The Ising ferromagnet in a field on a three-dimensional net with coordination 2, 3, 4 and 5, from its Lee–Yang zeros

The infinite net has sites A to E in each cell (r₁,r₂,r₃). The bonds are A–B, A–C, A–E, A–E(0,0,−1), B–D, C–D, C–E, D–E(0,−1,0), D–E(1,−1,0) and their translates, where a bare letter means cell 0. Relative to all spins up, each bond of unlike spins has weight u = e^(−2βJ) = 2/5, and each down spin z = e^(−2βh) = 1/2. Bound p = lim (ln Z)/N per site.

Bounds are rounded outwards (lower ones down, upper ones up), and the table's gaps come from the printed numbers.

By Lee and Yang all zeros lie at z = e^(iθ), so p is the mean of g(x) = ½ ln(1/4 + (1/2)x) over x = 2 − 2cos θ in [0, 4], and g's derivatives alternate in sign. The cluster expansion p = Σ bₖzᵏ gives cₖ = ⟨cos kθ⟩ = −k bₖ, and then ⟨x⟩ = 2 − 2c₁, ⟨x²⟩ = 6 − 8c₁ + 2c₂, and so on.

A cell has one site of coordination 2, one site of coordination 3, two sites of coordination 4 and one site of coordination 5, nine bonds, one triangle and one four-ring. Expanding the density of down spins on Weitz's tree of self-avoiding walks gives, per cell of five sites:
5b₁ = u² + u³ + 2u⁴ + u⁵, so c₁ ≈ −0.05709
5b₂ = (3/2)u⁴ + 2u⁵ − (3/2)u⁶ + 2u⁷ − 2u⁸ − 4u⁹ − (1/2)u¹⁰, so c₂ ≈ −0.02144
5b₃ = 2u⁵ + (1/3)u⁶ + u⁷ + 3u⁸ − (14/3)u⁹ − 10u¹⁰ − 9u¹¹ + (5/3)u¹² + 11u¹³ + 6u¹⁴ + (1/3)u¹⁵, so c₃ ≈ −0.01375
5b₄ = u⁵ + u⁶ − 2u⁷ + (27/4)u⁸ + 9u⁹ − 4u¹⁰ − 44u¹¹ − (167/4)u¹² + 31u¹³ + 42u¹⁴ + 42u¹⁵ + 30u¹⁶ − 29u¹⁷ − 35u¹⁸ − 8u¹⁹ − (1/4)u²⁰, so c₄ ≈ −0.01220
5b₅ = u⁶ − u⁷ + 7u⁸ + 8u⁹ + (61/5)u¹⁰ − 6u¹¹ − 118u¹² − 102u¹³ + 56u¹⁴ + (836/5)u¹⁵ + 240u¹⁶ + 121u¹⁷ − 131u¹⁸ − 281u¹⁹ − (1153/5)u²⁰ + 13u²¹ + 154u²² + 81u²³ + 10u²⁴ + (1/5)u²⁵, so c₅ ≈ −0.007941
The next cₖ are about −0.00681, −0.00673, −0.00489, −0.00439, −0.00351, −0.00316.

For k = 0, 1, …, the moments mₖ = ⟨xᵏ⟩ begin 1, 33034/15625, then about 6.41382, 21.4829, 75.3888, 271.841. The means of (4 − x)xᵏ begin 29466/15625, then about 2.04288, 4.17244, 10.5426, 29.7145. These means, and the rules and series below, use the unrounded cₖ.

A Gauss, Radau or Lobatto rule replaces the spectrum by a few weighted nodes with the same moments up to order K, fixing none, one or both ends of x's range as nodes. The others are the roots of a polynomial that is orthogonal under the weight which vanishes at those ends. The rule integrates a Hermite interpolant of g, whose remainder has one sign, so rules with a node at 0 give lower bounds and the others upper bounds.
K = 1: Lobatto gives 0.4715 g(0) + 0.5285 g(4) ≈ −0.327 + 0.214, so p ≥ −0.113.
   Gauss gives g(2.114), so p ≤ 0.134.
K = 2: Radau gives 0.3031 g(0) + 0.6969 g(3.034) ≈ −0.210 + 0.198, so p ≥ −0.012.
   Radau gives 0.64656 g(1.0833) + 0.3534 g(4) ≈ −0.0755 + 0.1433, so p ≤ 0.068.
K = 3: Lobatto gives 0.2214 g(0) + 0.5110 g(2.042) + 0.2676 g(4) ≈ −0.1535 + 0.0613 + 0.1085, so p ≥ 0.016.
   Gauss, from the roots of x² − 4.075x + 2.202, gives 0.4726 g(0.6413) + 0.5274 g(3.434) ≈ −0.1326 + 0.1784, so p ≤ 0.046.
K = 4: Radau, from the roots of x² − 5.04459x + 5.14255, gives 0.1733 g(0) + 0.4002 g(1.418) + 0.426480 g(3.62657) ≈ −0.1201 − 0.0084 + 0.1544, so p ≥ 0.025.
   Radau, from the roots of x² − 3.0737x + 1.1172, gives 0.3706 g(0.4212) + 0.4153 g(2.653) + 0.2141 g(4) ≈ −0.1436 + 0.0945 + 0.0868, so p ≤ 0.038.

Gaps are relative to the last row's midpoint, p ≈ 0.0321, and K = 9 is skipped.
K | p ≥ | p ≤ | gap/p
5 | 0.0295 | 0.0345 | 16%
6 | 0.0309 | 0.0331 | 6.9%
7 | 0.03160 | 0.03252 | 2.9%
8 | 0.03186 | 0.03227 | 1.3%
10 | 0.032024 | 0.032108 | 0.26%
11 | 0.032047 | 0.032086 | 0.12%
These rules and 11 exact moments took 4 s. Up to K = 2 the lower rules don't beat the trivial p ≥ 0. The cluster expansion begins with about 0.028544 + 0.0026801 + 0.00057297 + 0.00019060 ≈ 0.03199. Over a range of z, until the bounds grow wide, K = 8 gives:
z | p ≥ | p ≤
1/10 | 0.005820 | 0.005821
1/4 | 0.015027 | 0.015028
1/2 | 0.03186 | 0.03227

The magnetization is M = ⟨(3/4)/(1/4 + (1/2)x)⟩. That function's derivatives have the opposite signs, so the K = 11 rules swap sides and give 0.92590 ≤ M ≤ 0.92681. Using only |cₖ| ≤ 1 beyond order 11 would leave a gap of 7.6×10⁻⁵ in p, 1.9 times the one in the row K = 11.